Two qubits with antisymmetric exchange, and one mode with transverse coupling

With Pauli matrices X, Y, Z and an untruncated oscillator a, in units of a's quantum,
H = 1.5(Z₁ + Z₂) + 0.25(X₁Z₂ − Z₁X₂) + a†a + 0.6(X₁ + X₂)(a + a†).
Bound the ground energy E from below, by sums of squares and by constraints on the ground state's moments.

Bounds are rounded outwards (lower ones down, upper ones up). Gaps and percentages come from the printed numbers, unless stated otherwise.

H is real. A Ritz state with up to 10 quanta gives E ≤ −3.27476541, which is S ≈ 0.233 below the uncoupled level at −3.0414. Dropping the square A†A with A = 0.6(X₁ + X₂) + a leaves −0.72 + 1.5(Z₁ + Z₂) − 0.72X₁X₂ + 0.25(X₁Z₂ − Z₁X₂), so E ≥ −3.8455, a gap of 2.4 S.

Any other squares A†A may be dropped too, if what remains acts on the qubits alone. Letting A combine a, a† and qubit operators of the same symmetry gives −3.2911, closing 97% of that gap. Further terms in A, the best pair first, with the runners-up in brackets:
X₁X₂a and X₁X₂a†: −3.27563, 99.8% closed (in their place, the pair with Z₁Z₂a would reach about −3.27801 and that with Z₁a −3.27818).

Pruned and rounded, such a certificate is H = R + Σ Qᵢⱼvᵢ†vⱼ, with Q positive semidefinite and given by its lower triangle:
v = (X₁, iY₁, X₂, iY₂, X₁Z₂, Z₁X₂, a, X₁X₂a, X₁X₂a†),
Q = [0.489; −0.087, 0.038; 0.488, −0.087, 0.489; −0.087, 0.037, −0.087, 0.038; 0.35, −0.033, 0.35, −0.033, 0.325; 0.35, −0.033, 0.35, −0.033, 0.324, 0.325; 0.188, −0.113, 0.188, −0.113, −0.016, −0.016, 0.426; 0.179, 0.015, 0.179, 0.015, 0.109, 0.109, 0, 0.406; 0.233, −0.031, 0.233, −0.031, 0.222, 0.222, 0, 0, 0.168].
Expanding reproduces H's terms with oscillators, here up to adjoints:
X₁a: 0.188 + 0.179 + 0.233 = 0.6
X₂a: 0.179 + 0.233 + 0.188 = 0.6
a†a: 0.426 + 0.406 + 0.168 = 1
iY₁a: 0.113 + 0.109 − 0.222 = 0
iY₂a: 0.113 + 0.109 − 0.222 = 0
X₁Z₂a: −0.015 + 0.031 − 0.016 = 0
Z₁X₂a: −0.015 + 0.031 − 0.016 = 0
What remains is R = −1.872 + 0.626(Z₁ + Z₂) − 0.844X₁X₂ + 0.25(X₁Z₂ − Z₁X₂) − 0.722Y₁Y₂ − 0.132Z₁Z₂, whose lowest eigenvalue gives E ≥ −3.307. This short version closes 94% of the first gap.

Allowing every A that is linear in the oscillator is the same as minimizing ⟨H⟩ over moments of degree 2 with all ⟨A†A⟩ ≥ 0, and gives −3.27488. An eigenstate also has ⟨[H, O]⟩ = 0, which that optimum violates. Of the most violated cases, these four gain most, with shares from unrounded bounds:
[H, X₂a] = −0.6 − 0.6X₁X₂ − X₂a + 3iY₂a + 0.5iX₁Y₂a has the mean 7.7e-4. Imposed alone, it closes under 1% of what is left.
[H, X₁a] = −0.6 − 0.6X₁X₂ − X₁a + 3iY₁a − 0.5iY₁X₂a has the mean 7.7e-4. Imposed alone, it closes under 1% of what is left.
[H, iY₁Z₂a] = 0.6(Y₁Y₂ − Z₁Z₂) − 0.5Z₁a + 3X₁Z₂a − iY₁Z₂a + 1.2(Y₁Y₂a² + Y₁Y₂a†a − Z₁Z₂a² − Z₁Z₂a†a) has the mean 7.6e-4. Imposed alone, it closes under 1% of what is left.
[H, iZ₁Y₂a] = 0.6(Y₁Y₂ − Z₁Z₂) + 0.5Z₂a + 3Z₁X₂a − iZ₁Y₂a + 1.2(Y₁Y₂a² + Y₁Y₂a†a − Z₁Z₂a² − Z₁Z₂a†a) has the mean 7.6e-4. Imposed alone, it closes under 1% of what is left.
A ground state has ⟨O†[H, O]⟩ ≥ 0 as well, since O cannot lower its energy. One case limits the fourth moment:
O = a²: ⟨1.2(X₁a†²a + X₂a†²a) + 2a†²a²⟩ ≤ 0.

In the table O runs over the products whose commutator fits the degree, and ⟨Oᵢ†[H, Oⱼ]⟩ is a positive matrix.
constraints | moments | lower bound | gap/S | time
degree 2: squares | 51 | −3.27488 | 4.9e-4 | 9 ms
and [H, O] | 51 | −3.274817 | 2.2e-4 | 10 ms
and O†[H, O] | 51 | −3.274817 | 2.2e-4 | 30 ms
degree 4: squares alone | 125 | −3.27488 | 4.9e-4 | 30 ms
and O†[H, O] for O = a² | 125 | −3.274784 | 8.0e-5 | 30 ms
and [H, O] | 125 | −3.2747720 | 2.8e-5 | 40 ms
and O†[H, O] | 125 | −3.27476545* | 1.7e-7 | 0.1 s
*Proved, but the solver was too inaccurate to tell whether these constraints give more.
Squares of degree 4 alone gain nothing, as their quartic terms cannot cancel. The solver's residuals are bounded with the ground state's ‖aᵏψ‖ ≤ 1.2ᵏ, which follows from taking those powers for O. Maximizing ⟨H⟩ under the last row's constraints gives E ≤ −3.2747654 with no trial state.

With ⟨H⟩ held below the Ritz bound, the sixth row encloses these moments of the equal mixture of ground states:
moment | first row's optimum (uncertified) | proved
⟨Z₁⟩ | −0.908 | [−0.9080, −0.9079]
⟨Z₂⟩ | −0.908 | [−0.9080, −0.9079]
⟨X₁Z₂⟩ | −0.151 | [−0.1514, −0.1512]
⟨Z₁X₂⟩ | 0.151 | [0.1512, 0.1514]
⟨X₁a⟩ | −0.265 | [−0.2642, −0.2640]
⟨X₂a⟩ | −0.265 | [−0.2642, −0.2640]
⟨a²⟩ | 0.317 | [0.3168, 0.3170]
⟨a†a⟩ | 0.159 | [0.1584, 0.1586]